22 spin-polarized electrons on Haldane's sphere at 2l = 33 with V₁ repulsion

N = 22 spin-polarized electrons share the 34 orbitals of one Landau level on a sphere, a finite shell with l = 33/2. That is the value 2l = (3/2) N of the conjugate Laughlin ν = 2/3 state. With n_m the number of pairs of angular momentum 2l − m (m odd), and Haldane's pseudopotentials V_m as coefficients,
H = n₁.
Bound the ground-state energy E.

Bounds are rounded outwards (lower ones down, upper ones up), and the certificate's constant down. Gaps come from the printed numbers.

The 17 numbers n_m ≥ 0 sum to 231. Spread evenly over the pair states they give 26.76, the mean energy of all 5.5×10⁸ states. The occupations 0111111000001111111111000001111110 of the L_z orbitals give E ≤ 22.14. An unrestricted determinant (0.2 s) gives E ≤ 21.03. Gaps to the best upper bound are given as shares of the 5.73 gained below that mean.

Minimizing ⟨H⟩ over mean n_m, under conditions that every state obeys, bounds E from below. The rank-k density multipole has the square G_k = 22 + 2 Σ R_k(m) n_m ≥ 0, where the 6j symbol in R_k(m) = 34(−1)^m{33/2 33/2 33−m; 33/2 33/2 k} makes it a polynomial in x = (33 − m)(34 − m)/577.5 − 1: R₁ = x, R₂ = (1155 x² + 2 x − 385)/768. The twelve holes form h_m = n_m − (5/17) w_m ≥ 0 pairs in a channel of w_m states, so n₁ ≥ 325/17, n₃ ≥ 305/17, n₅ ≥ 285/17 and so on.
The G_k with k ≤ 4 leave the bound at the trivial 0.
With G₁, …, G₅ alone, the minimum 8.03 has n₁ ≈ 8.0395, n₃ ≈ 66.38, n₉ ≈ 8.64, n₁₁ ≈ 88.49, n₂₁ ≈ 7.14 and n₂₃ ≈ 52.31, where R₅ ≈ −0.337, −0.213, 0.089, −0.207, 0.404, 0.393 and G₁ = G₂ = G₃ = G₄ = G₅ = 0. Dually, with rounded multipliers, every V_m ≥ 0.1706 + 0.5477 R₁ + 0.7286 R₂ + 0.7638 R₃ + 0.5224 R₄ + 0.2902 R₅, and Σ R_k n_m ≥ −11, so E ≥ 231·0.1706 − 11·2.8527 ≥ 8.02.
With G₁, …, G₆ alone, the minimum 10.87 has n₁ ≈ 10.87, n₃ ≈ 58.57, n₉ ≈ 54.97, n₁₁ ≈ 30.91, n₁₉ ≈ 45.63, n₂₁ ≈ 18.53 and n₃₃ ≈ 11.51, where R₆ ≈ −0.446, 0.103, −0.301, −0.235, 0.090, −0.212, 1.000 and G₁ = G₂ = G₃ = G₄ = G₅ = G₆ = 0. Dually, again with rounded multipliers, every V_m ≥ 0.1952 + 0.5545 R₁ + 0.7744 R₂ + 0.7834 R₃ + 0.5903 R₄ + 0.3159 R₅ + 0.0939 R₆, so E ≥ 231·0.1952 − 11·3.1124 ≥ 10.85.
With G₁, …, G₈ alone, the minimum 10.93 has n₁ ≈ 10.93, n₃ ≈ 58.38, n₉ ≈ 56.82, n₁₁ ≈ 28.09, n₁₉ ≈ 55.95, n₂₁ ≈ 5.98, n₂₉ ≈ 9.45 and n₃₁ ≈ 5.40, where R₇ ≈ −0.455, 0.313, −0.121, 0.220, −0.308, −0.065, −0.221, −0.723 and G₁ = G₂ = G₃ = G₄ = G₅ = G₆ = G₇ = 0.
With G₁, …, G₁₀ alone, the minimum 10.95 has n₁ ≈ 10.956, n₃ ≈ 58.30, n₉ ≈ 58.54, n₁₁ ≈ 24.23, n₁₅ ≈ 3.39, n₁₇ ≈ 13.90, n₁₉ ≈ 19.04, n₂₁ ≈ 31.69 and n₃₃ ≈ 10.96, where R₁₀ ≈ −0.211, −0.075, −0.187, −0.140, 0.133, −0.225, −0.201, 0.174, 1.000 and G₁ = G₂ = G₃ = G₄ = G₅ = G₆ = G₇ = G₁₀ = 0.
Each row gives the bound, and the multipole that its minimum violates most, both from unrounded n_m.
conditions | E ≥ | gap | worst multipole | time
G_k, k ≤ 4 | 0.00 | 367% | G₅ = −124 | 2 ms
G_k, k ≤ 5 | 8.03 | 227% | G₆ = −64 | 3 ms
G_k, k ≤ 6 | 10.87 | 177% | G₁₅ = −52 | 4 ms
G_k, k ≤ 8 | 10.93 | 176% | G₁₀ = −40 | 5 ms
G_k, k ≤ 10 | 10.95 | 176% | G₂₃ = −45 | 6 ms
G_k, k ≤ 12 | 11.44 | 167% | G₁₃ = −52 | 9 ms
G_k, k ≤ 16 | 13.80 | 126% | G₁₇ = −11 | 20 ms
G_k, k ≤ 20 | 13.88 | 125% | G₂₇ = −3.3 | 40 ms
G_k, k ≤ 28 | 13.91 | 124% | all ≥ 0 | 50 ms
all G_k, holes | 19.11 | 34% | all ≥ 0 | 0.2 s

A rounded certificate for the full linear program subtracts
h₁
from H, leaving the constant 19.11764 and pair energies ≥ 0.00000. So E ≥ 0 + 19.11764 ≥ 19.11. The best trial state's excess of 1.92 over that sits, by unrounded values, in h₁ (100%).

For cubic O, O†O + OO† has no three-body part, so it constrains the n_m too. Its positivity for O = a†a†a† (T1: 45 blocks up to 6×6, 90 ms) leaves the bound as it is. Adding O = a†a†a (T2: 49 blocks up to 17×17, 0.3 s) leaves the bound as it is. In all, 19.11 ≤ E ≤ 21.03.

The mean n_m for m ≤ 19 at each optimum, and the structure factor from all the unrounded n_m (uncertified):
m | x | spread evenly | linear program | best trial
1 | 0.83 | 26.76 | 19.12 | 21.03
3 | 0.61 | 25.12 | 32.56 | 26.57
5 | 0.41 | 23.47 | 23.67 | 27.77
7 | 0.22 | 21.82 | 16.90 | 21.99
9 | 0.04 | 20.18 | 22.90 | 17.42
11 | −0.12 | 18.53 | 13.24 | 16.65
13 | −0.27 | 16.88 | 22.05 | 17.63
15 | −0.41 | 15.24 | 10.88 | 17.83
17 | −0.53 | 13.59 | 26.90 | 15.92
19 | −0.64 | 11.94 | 8.53 | 12.58
G_k/22 for k = 1, …, 12, linear program: 0, 0, 0.41, 0, 0, 1.37, 0.47, 1.09, 0.68, 0.39, 0.02, 0.60.
Best trial: 0.03, 0.09, 0.16, 0.24, 0.32, 1.22, 0.43, 0.46, 0.48, 0.50, 0.45, 0.44.

Adding ⟨H⟩ ≤ 21.03 and extremizing each quantity proves that every ground state has 23.12 ≤ ⟨n₃⟩ ≤ 34.80, 2.83 ≤ ⟨G₆⟩ ≤ 35.93 and G₁ ≤ 13.3. As L(L + 1) = 288.75 G₁, its angular momentum is L ≤ 61, out of a possible 132.